Order of two Bloch levels at k = (0, 0, 1) in a body-centred tetragonal lattice with space group I4mm

A particle in the infinite continuum has H = −∇² + V, with

V = −0.2 C₁ + 0.2 C₂ + 0.2 C₃
C₁ = cos x cos z + cos y cos z
C₂ = cos x sin z + cos y sin z
C₃ = cos 2z

The coordinates are the phases bᵢ·r of the conventional cell's reciprocal basis, so ∇² = ∂x² + ∂y² + 0.75∂z², with energies in units of ħ²b₁²/2m. Reciprocal vectors G = (h, j, l) have integer entries with h + j + l even, and |G|² = h² + j² + 0.75l².

At Bloch vector k = (0, 0, 1), sector A is even under (x, y, z) → (x, −y, z), and odd under (y, x, z). Sector B is even under (x, −y, z), and odd under (−x, y, z). Bound their lowest levels, E_A and E_B, and Δ = E_B − E_A.

Bounds are rounded outwards (lower ones down, upper ones up). Percentages, and bounds on Δ for this V, come from the printed numbers.

Term by term V ≥ −(0.2×2 + 0.2×2 + 0.2×1) = −1, and subdividing the cell proves V ≥ v = −0.667.

Sector A has symmetrized waves of kinetic energy 1, 4, 4, …, of which seven are needed.

function | kinetic energy t | mean square
f₁ = cos x − cos y | 1 | 1
f₂ = cos x cos 2z − cos y cos 2z | 4 | 1/2
f₃ = cos 2x cos z − cos 2y cos z | 4.75 | 1/2
f₄ = cos 2x sin z − cos 2y sin z | 4.75 | 1/2
f₅ = cos 2x cos 3z − cos 2y cos 3z | 10.75 | 1/2
f₆ = cos 2x sin 3z − cos 2y sin 3z | 10.75 | 1/2
f₇ = cos x cos 4z − cos y cos 4z | 13 | 1/2

C₁f₁ = (1/2) f₃
C₂f₁ = (1/2) f₄
C₃f₁ = f₂
Vf₁ = 0.2 f₂ − 0.1 f₃ + 0.1 f₄
C₁f₂ = (1/4) f₃ + (1/4) f₅
C₂f₂ = −(1/4) f₄ + (1/4) f₆
C₃f₂ = (1/2) f₁ + (1/2) f₇
Vf₂ = 0.1 f₁ − 0.05 f₃ − 0.05 f₄ − 0.05 f₅ + 0.05 f₆ + 0.1 f₇

So f₁ has energy θ = 1, and squared couplings (after normalization) w₂ = 0.2²/2 = 0.02, w₃ = 0.1²/2 = 0.005 and w₄ = 0.1²/2 = 0.005. Orthogonal to f₁ and f₂, H ≥ t + v ≥ 4 − 0.667 = 3.333. So E = 0.9901 is a lower bound if the Schur complement of H − E on f₁ and f₂ is nonnegative. Each other function lowers that by at most the product of its couplings over t + v − E, which leaves [[a, b], [b, c]], with
a = 0.0099 − 0.01/3.0929 ≥ 0.00666
c = 1.50495 − 0.0025/3.0929 − 0.0025/9.0929 − 0.005/11.3429 ≥ 1.50342
b = 0.1
As a > 0 and ac ≥ b², E_A ≥ 0.9901. From above, f₁ + u f₂ has energy (1 + 0.2 u + 2 u²)/(1 + 0.5 u²), and u = −0.067 gives E_A ≤ 0.9934.

Sector B starts at t = 1, 2.75, 2.75, …, of which eleven are needed.

function | t | mean square
g₁ = sin x | 1 | 1/2
g₂ = sin x cos y sin z | 2.75 | 1/8
g₃ = sin x cos y cos z | 2.75 | 1/8
g₄ = sin x cos 2z | 4 | 1/4
g₅ = sin 2x sin z | 4.75 | 1/4
g₆ = sin 2x cos z | 4.75 | 1/4
g₇ = sin x cos y sin 3z | 8.75 | 1/8
g₈ = sin x cos y cos 3z | 8.75 | 1/8
g₉ = sin 2x sin 3z | 10.75 | 1/4
g₁₀ = sin 2x cos 3z | 10.75 | 1/4
g₁₁ = sin x cos 4z | 13 | 1/4

C₁g₁ = g₃ + (1/2) g₆
C₂g₁ = g₂ + (1/2) g₅
C₃g₁ = g₄
Vg₁ = 0.2 g₂ − 0.2 g₃ + 0.2 g₄ + 0.1 g₅ − 0.1 g₆
C₁g₄ = (1/2) g₃ + (1/4) g₆ + (1/2) g₈ + (1/4) g₁₀
C₂g₄ = −(1/2) g₂ − (1/4) g₅ + (1/2) g₇ + (1/4) g₉
C₃g₄ = (1/2) g₁ + (1/2) g₁₁
Vg₄ = 0.1 g₁ − 0.1 g₂ − 0.1 g₃ − 0.05 g₅ − 0.05 g₆ + 0.1 g₇ − 0.1 g₈ + 0.05 g₉ − 0.05 g₁₀ + 0.1 g₁₁

Here θ = 1, and w₂ = 0.2²/4 = 0.01, w₃ = 0.2²/4 = 0.01, w₄ = 0.2²/2 = 0.02, w₅ = 0.1²/2 = 0.005 and w₆ = 0.1²/2 = 0.005. Keeping g₁ and g₄, with E = 0.9721 below 2.75 − 0.667:
a = 0.0279 − 0.02/1.1109 − 0.01/3.1109 ≥ 0.00668
c = 1.51395 − 0.005/1.1109 − 0.0025/3.1109 − 0.005/7.1109 − 0.0025/9.1109 − 0.005/11.3609 ≥ 1.50722
b = 0.1
As a > 0 and ac ≥ b², E_B ≥ 0.9721. From above, g₁ + u g₄ has energy (1 + 0.2 u + 2 u²)/(1 + 0.5 u²), and u = −0.067 gives E_B ≤ 0.9934.

So far −0.0213 ≤ Δ ≤ 0.0033, which leaves the order open. Now let P project on a sector's n functions of least kinetic energy, listed above or not. Ritz's upper bound ignores the rest. Schur's lower bound keeps the couplings to them, but lowers V to −0.667 among them. Aronszajn's lowers W = V + 0.667 ≥ 0 to WP(PWP)⁻¹PW, and also bounds the second level, which Temple's inequality needs.

sector | n | Ritz (upper) | Schur | Aronszajn | Temple | (upper − best lower)/splitting | time
A | 1 | 1.000 | 0.988 | 0.988 | 0.987 | 105% | 5 ms
A | 3 | 0.9934 | 0.9901 | 0.9901 | 0.9899 | 29% | 5 ms
A | 8 | 0.9906787 | 0.9906714 | 0.9906714 | 0.9906557 | 0.064% | 4 ms
A | 18 | 0.99067190 | 0.99067189 | 0.99067189 | 0.99067188 | 8.7×10⁻⁵% | 4 ms
B | 1 | 1.000 | 0.970 | 0.971 | 0.953 | 253% | 4 ms
B | 3 | 0.989 | 0.976 | 0.977 | 0.970 | 105% | 5 ms
B | 7 | 0.97930 | 0.97919 | 0.97919 | 0.97897 | 0.96% | 5 ms
B | 17 | 0.9792126 | 0.9792053 | 0.9792053 | 0.9791708 | 0.064% | 4 ms
B | 42 | 0.97920581 | 0.97920579 | 0.97920579 | 0.97920569 | 0.00017% | 7 ms

Hence −0.01146611 ≤ Δ ≤ −0.01146608, and B is lower. Among all the levels at this k (uncertified), E_A is band 5 and E_B is shared by bands 3 and 4.

First-order perturbation theory gives Δ = 0, missing the splitting. Second order gives 1 − 0.02/3 − 0.01/3.75 ≈ 0.99066667 for A, which is provably too low, by about 0.046% of |Δ|. For B it gives 1 − 0.02/1.75 − 0.02/3 − 0.01/3.75 ≈ 0.97923810, which is provably too high, by about 0.28% of |Δ|.

With λV in place of V, the two unrounded second-order sums predict Δ ≈ −0.01143 λ².

λ | predicted | certified Δ
−1 | −0.0114 | [−0.0115, −0.0114]
0.25 | −0.000714 | [−0.000715, −0.000714]
0.5 | −0.00286 | [−0.00286, −0.00285]
1 | −0.0114 | [−0.0115, −0.0114]
2 | −0.0457 | [−0.0463, −0.0462]
4 | −0.183 | [−0.188, −0.187]